Classical Heisenberg spins on the honeycomb lattice, with J₁, J₂ and J₅

The infinite honeycomb lattice consists of the integer points (x, y) with x − y not divisible by 3, with metric R² = x² + xy + y². Each site has a classical unit vector S in three dimensions, and H = Σ J Sᵢ·Sⱼ, counting each pair once, with couplings labelled by symmetry class.

class | R² | example | pairs per site
1 | 1 | (1,0) to (0,1) | 3/2
2 | 3 | (2,0) to (0,1) | 3
5 | 9 | (−2,0) to (1,0) | 3

Bound the ground-state energy per site, E₀, for (J₁, J₂, J₅) = (−10, 1, 1), (8, 7, −3), (20, 5, 1) and (20, 6, −3).

Decimal bounds are rounded outwards (lower ones down, upper ones up). The field that saturates the spins is rounded up, and gaps come from the printed bounds.

The Luttinger–Tisza method relaxes |S| = 1 on every site to ⟨|S|²⟩ = 1 on average. The energy is then a quadratic form in Fourier modes, so E₀ ≥ min λ(k), where λ is the lowest eigenvalue of Λ = ½ Σ J e^(ik·r), summed over the separations r from one sublattice to another. Here k·r = ux + vy, and the sublattices are those of (0,1) and (1,0). The nonzero upper entries are
Λ₁₁ = Λ₂₂ = J₂(cos(2u−v) + cos(u+v) + cos(u−2v)) + J₅(cos 3u + cos(3u−3v) + cos 3v)
Λ₁₂ = (1/2)J₁(e^(i(u−v)) + e^(iv) + e^(−iu))

Symmetric points of the zone, with some exact eigenvalues, are:
k₁ = (0°, 0°): (6J₂ + 6J₅ − 3J₁)/2, (3J₁ + 6J₂ + 6J₅)/2
k₂ = (120°, 0°): (6J₅ − 3J₂)/2 (×2)
k₃ = (120°, 60°): (−J₁ − 2J₂ − 2J₅)/2, (J₁ − 2J₂ − 2J₅)/2

For (−10, 1, 1), in terms of each class's mean C = ⟨Sᵢ·Sⱼ⟩, the energy per site is E = −15C₁ + 3C₂ + 3C₅ ≥ −21. A squared sum of the spins a, b, c, … of a cluster is never negative, and averaging it over the cluster's symmetry images constrains these means. Brackets give the classes of its pairs. Elaborate squares can do better than simple ones, but are listed only where they match the best bound from λ.
On the centred triangle a (−1,0), b (2,0), c (0,1), d (−1,3) [ac, bc, cd in class 2; ab, ad, bd in 5], L₁ = ⟨|a + b − 2c + d|²⟩ = 7 − 12C₂ + 6C₅ ≥ 0.
On the centred triangle a (1,−1), b (1,0), c (2,0), d (0,1) [ab, bc, bd in 1; ac, ad, cd in 2], L₂ = ⟨|a − 2b + c + d|²⟩ = 7 − 12C₁ + 6C₂ ≥ 0.
On the sites of L₁, ⟨|a + b − c + d|²⟩ = 4 − 6C₂ + 6C₅, so L₃ = 2 − 3C₂ + 3C₅ ≥ 0. So E + 23/2 = (1/4)L₁ + (5/4)L₂ + (1/2)L₃ ≥ 0.
In floating point, λ = −9, 3/2, −7 at the symmetric points. The least found is −11.1998, at k = (56.8°, 28.4°). A grid of N steps along each reciprocal period misses at most B(2π/N)²/8, where B sums bounds on Λ's second derivatives in those phases. With B = 68/3, the grids N = 8, 64, 8192 (refined only where needed, in interval arithmetic) have the least λ = −11.1803, −11.1991, −11.19978, and so prove E₀ ≥ −13.0, −11.227, −11.1998.
Coplanar spins at azimuth k·r + φ on the site at r (one φ for each sublattice), with k = (56.8°, 28.4°), φ = (0°, −2.8°), all at polar angle 90° (as whenever none is given), have C = (0.76990, 0.38912, −0.27288) and E ≤ −11.1997. So −11.1998 ≤ E₀ ≤ −11.1997. Relative to the size of the upper bound, the gaps were 88% (bonds), 2.7% (squares) and 0.00089% (Luttinger–Tisza, all from the grid and rounding). The lower bound used only ⟨|S|²⟩ = 1, so it holds for every mode. The uniform mode has eigenvalue −9, so at magnetization M, E ≥ −11.1998 + 2.1998M², and a field h ≥ 4.40, which adds −hM, saturates the spins.

For (8, 7, −3), E = 12C₁ + 21C₂ − 9C₅ ≥ −42.
On the sites of L₂, ⟨|a + b + c + d|²⟩ = 4 + 6C₁ + 6C₂, so L₄ = 2 + 3C₁ + 3C₂ ≥ 0.
On (2,0), (0,1), (1,2) [all pairs in class 2], ⟨|a + b + c|²⟩ = 3 + 6C₂, so L₅ = 1 + 2C₂ ≥ 0. So E + 43/2 = 4L₄ + (9/2)L₅ + 9(1 − C₅) ≥ 0.
Here λ = 0, −39/2, −8 at the symmetric points. The least found is −19.8335, at k = (114.5°, 0°). With B = 208/3, the grids N = 8, 64, 8192 have the least λ = −18.7990, −19.8254, −19.83349, and so prove E₀ ≥ −24.2, −19.909, −19.8335.
Coplanar spins with k = (114.5°, 0°), φ = (0°, 180°) have C = (−0.056871, −0.495149, 0.972546) and E ≤ −19.8334. So −19.8335 ≤ E₀ ≤ −19.8334. The gaps were 112% (bonds), 8.4% (squares) and 0.00050% (Luttinger–Tisza, all from the grid and rounding).

For (20, 5, 1), E = 30C₁ + 15C₂ + 3C₅ ≥ −48.
On the sites of L₂, L₆ = ⟨|a + 2b + c + d|²⟩ = 7 + 12C₁ + 6C₂ ≥ 0.
On (0,1), (3,1), (0,4) [all pairs in class 5], ⟨|a + b + c|²⟩ = 3 + 6C₅, so L₇ = 1 + 2C₅ ≥ 0. So E + 19 = (5/2)L₆ + (3/2)L₇ ≥ 0.
Here λ = −12, −9/2, −16 at the symmetric points. The least found is −18.9288, at k = (37°, −37°). With B = 136/3, the grids N = 8, 64, 8192 have the least λ = −18.3607, −18.9253, −18.9288, and so prove E₀ ≥ −21.9, −18.980, −18.9289.
Coplanar spins with k = (37°, −37°), φ = (0°, −172.7°) have C = (−0.6295079, 0.0944214, −0.4866269) and E ≤ −18.9287. So −18.9289 ≤ E₀ ≤ −18.9287. The gaps were 154% (bonds), 0.38% (squares) and 0.0011% (Luttinger–Tisza, all from the grid and rounding).

For (20, 6, −3), E = 30C₁ + 18C₂ − 9C₅ ≥ −57. Better, E + 27 = 2L₄ + 2L₆ + 9(1 − C₅) ≥ 0.
Here λ = −21, −18, −13 at the symmetric points. The least found is −21, at k₁. With B = 220/3, the grids N = 8, 64, 8192 each have the least λ = −21, and so prove E₀ ≥ −26.7, −21.089, −21.0001.
Collinear spins with k = (0°, 0°), φ = (0°, 180°) have C = (−1, 1, 1) and E = −21. So −21.0001 ≤ E₀ ≤ −21. The gaps were 171% (bonds), 29% (squares) and 0.00048% (Luttinger–Tisza, all from the grid and rounding).